Free energy of the Ising antiferromagnet in a field on the square lattice

The infinite square lattice has a site at each integer (x,y). Bonds join sites that differ by (1,0) or (0,1). Each site has a spin + or −, and δᵢⱼ is 1 for equal spins and 0 otherwise, while uᵢ is 1 for + and 0 for −. The Boltzmann weight has a factor (3/5)^δᵢⱼ for each bond and (4/3)^uᵢ for each site. Up to a shift of the energy's zero, that is H = −ΣJσᵢσⱼ − hΣσᵢ with βJ = −0.255 and βh = 0.144. Z sums these weights on a box of N sites with free boundaries. Bound p = lim (ln Z)/N, which is −βf per site.

Bounds are rounded outwards (lower ones down, upper ones up). Gaps and percentages come from the printed numbers.

Give the states +, − independent probabilities (7/13, 6/13) on every site. By Gibbs–Bogoliubov, p is at least any state's entropy plus its mean log weight, here 0.6902 + (170/169) ln(3/5) + (7/13) ln(4/3), so p ≥ 0.3312.

Order the sites by y, then x, and write the weight as a product of one factor W per site, which depends on that site and on a few earlier ones, its shield. Summing over the last site turns its W into a number R(shield), and so on backwards, so each site multiplies Z by between min R and max R. Moving a positive factor from some sites in one W to their translates in another leaves p unchanged, and can make R more even. Site 0 is the origin, and its shield is the first k of 1, 2, … = (−1,0), (0,−1), (1,−1), (2,−1), (3,−1), (−2,0), (4,−1), (−3,0), (5,−1), (−4,0), (6,−1), (−5,0).

With nothing moved, only the sites that interact with site 0 matter.
W = (3/5)^(δ₀₁ + δ₀₂) · (4/3)^u₀, so R(++) = 12/25 + 1 = 37/25, R(+−) = R(−+) = 4/5 + 3/5 = 7/5, R(−−) = 4/3 + 9/25 = 127/75.
Hence 7/5 ≤ e^p ≤ 127/75, and 0.336 ≤ p ≤ 0.527.

At k = 2, move factors from 1 to 0 and 2 to 0.
W = (3/5)^(δ₀₁ + δ₀₂) · (4/3)^u₀ · (19/20)^(2u₀ − u₁ − u₂), so R(++) = 0.480 + 1.108 = 1.588, R(+−) = R(−+) = 0.760 + 0.632 = 1.392, R(−−) = 1.203 + 0.360 = 1.563.
Hence, rounding outwards, 1.391 ≤ e^p ≤ 1.589, and 0.330 ≤ p ≤ 0.464.

At k = 3, move factors from 1,2 to 0,3; 2,3 to 1,0; 1 to 0; 2 to 0 and 3 to 0.
W = (3/5)^(δ₀₁ + δ₀₂) · (4/3)^u₀ · (25/22)^(δ₀₃ − δ₁₂) · (34/35)^(δ₀₁ − δ₂₃) · (20/21)^(2u₀ − u₁ − u₂) · (95/94)^(u₀ − u₃), so R(+++) = 1.468, R(++−) = 0.4147 + 1.1025 ≈ 1.517, R(+−+) = 0.841 + 0.623 = 1.464, R(+−−) = 1.507, R(−++) = 1.515, R(−+−) = 1.465, R(−−+) = 1.514, R(−−−) = 1.467.
Hence, rounding outwards, 1.464 ≤ e^p ≤ 1.518, and 0.381 ≤ p ≤ 0.418.

At k = 4, move factors from 1,2 to 0,3; 1,3 to 0,4; 2,3 to 1,0; 1 to 0 and 2 to 0.
W = (3/5)^(δ₀₁ + δ₀₂) · (4/3)^u₀ · (42/37)^(δ₀₃ − δ₁₂) · (34/35)^(δ₀₄ − δ₁₃) · (29/30)^(δ₀₁ − δ₂₃) · (22/23)^(u₀ − u₁) · (39/41)^(u₀ − u₂), so R(++++) = 1.511, R(+++−) = 1.496, R(++−+) = 1.496, R(++−−) = 1.476, R(+−++) = 1.481, R(+−+−) = 1.487, R(+−−+) = 0.739 + 0.737 = 1.476, R(+−−−) = 1.477, R(−+++) = 1.504, R(−++−) = 0.8986 + 0.6127 ≈ 1.511, R(−+−+) = 1.478, R(−+−−) = 1.480, R(−−++) = 1.485, R(−−+−) = 1.511, R(−−−+) = 1.476, R(−−−−) = 1.498.
Hence, rounding outwards, 1.475 ≤ e^p ≤ 1.512, and 0.388 ≤ p ≤ 0.414.

Next, arbitrary moved factors are optimized for each side separately, the lower one by a local search. The upper bound is then the Markov entropy decomposition, which replaces the entropy per site by that of a site given its shield. Gaps are relative to Δ = p − 0.3262, the gain over uniformly random states, which is 0.0733 at the midpoint of the best bounds.
k | shield states | p ≥ | p ≤ | gap/Δ | time
2 | 4 | 0.342 | 0.456 | 156% | 0.1 s
3 | 8 | 0.382 | 0.414 | 44% | 0.1 s
4 | 16 | 0.3948 | 0.4039 | 12% | 0.1 s
5 | 32 | 0.3960 | 0.4037 | 11% | 0.2 s
6 | 64 | 0.3981 | 0.4009 | 3.8% | 0.2 s
8 | 256 | 0.39908 | 0.39990 | 1.1% | 0.3 s
10 | 1,024 | 0.39935 | 0.39963 | 0.38% | 1 s
12 | 4,096 | 0.399447 | 0.399534 | 0.12% | 31 s

Adding (1,−1) at k = 3 divides the gap by 3.6, while adding (3,−1) at k = 5 removes 15% of it. The Bethe approximation, 0.3951, lies 5.9% of Δ below the best lower bound. At k = 8, the upper bound is 0.527 with nothing moved, 0.4551 with one-site factors, 0.40063 with pairs, 0.39999 with triples and 0.39990 with four-site factors, as with all factors.

The local distribution that attains the k = 12 upper bound has, uncertified, ⟨δᵢⱼ⟩ = 0.360 and ⟨uᵢ⟩ = 0.530, against 0.503 and 0.538 in the product state. With the weight (4/3)^(uᵢ) changed to w^(uᵢ), the bounds on p are these.
w | product state ≥ | k = 8 ≥ | k = 8 ≤
11/10 | 0.230 | 0.29904 | 0.29989
6/5 | 0.275 | 0.34380 | 0.34465
5/4 | 0.296 | 0.36508 | 0.36592
4/3 | 0.331 | 0.39908 | 0.39990
3/2 | 0.395 | 0.46224 | 0.46303
5/3 | 0.453 | 0.51998 | 0.52074
5/2 | 0.692 | 0.75315 | 0.75371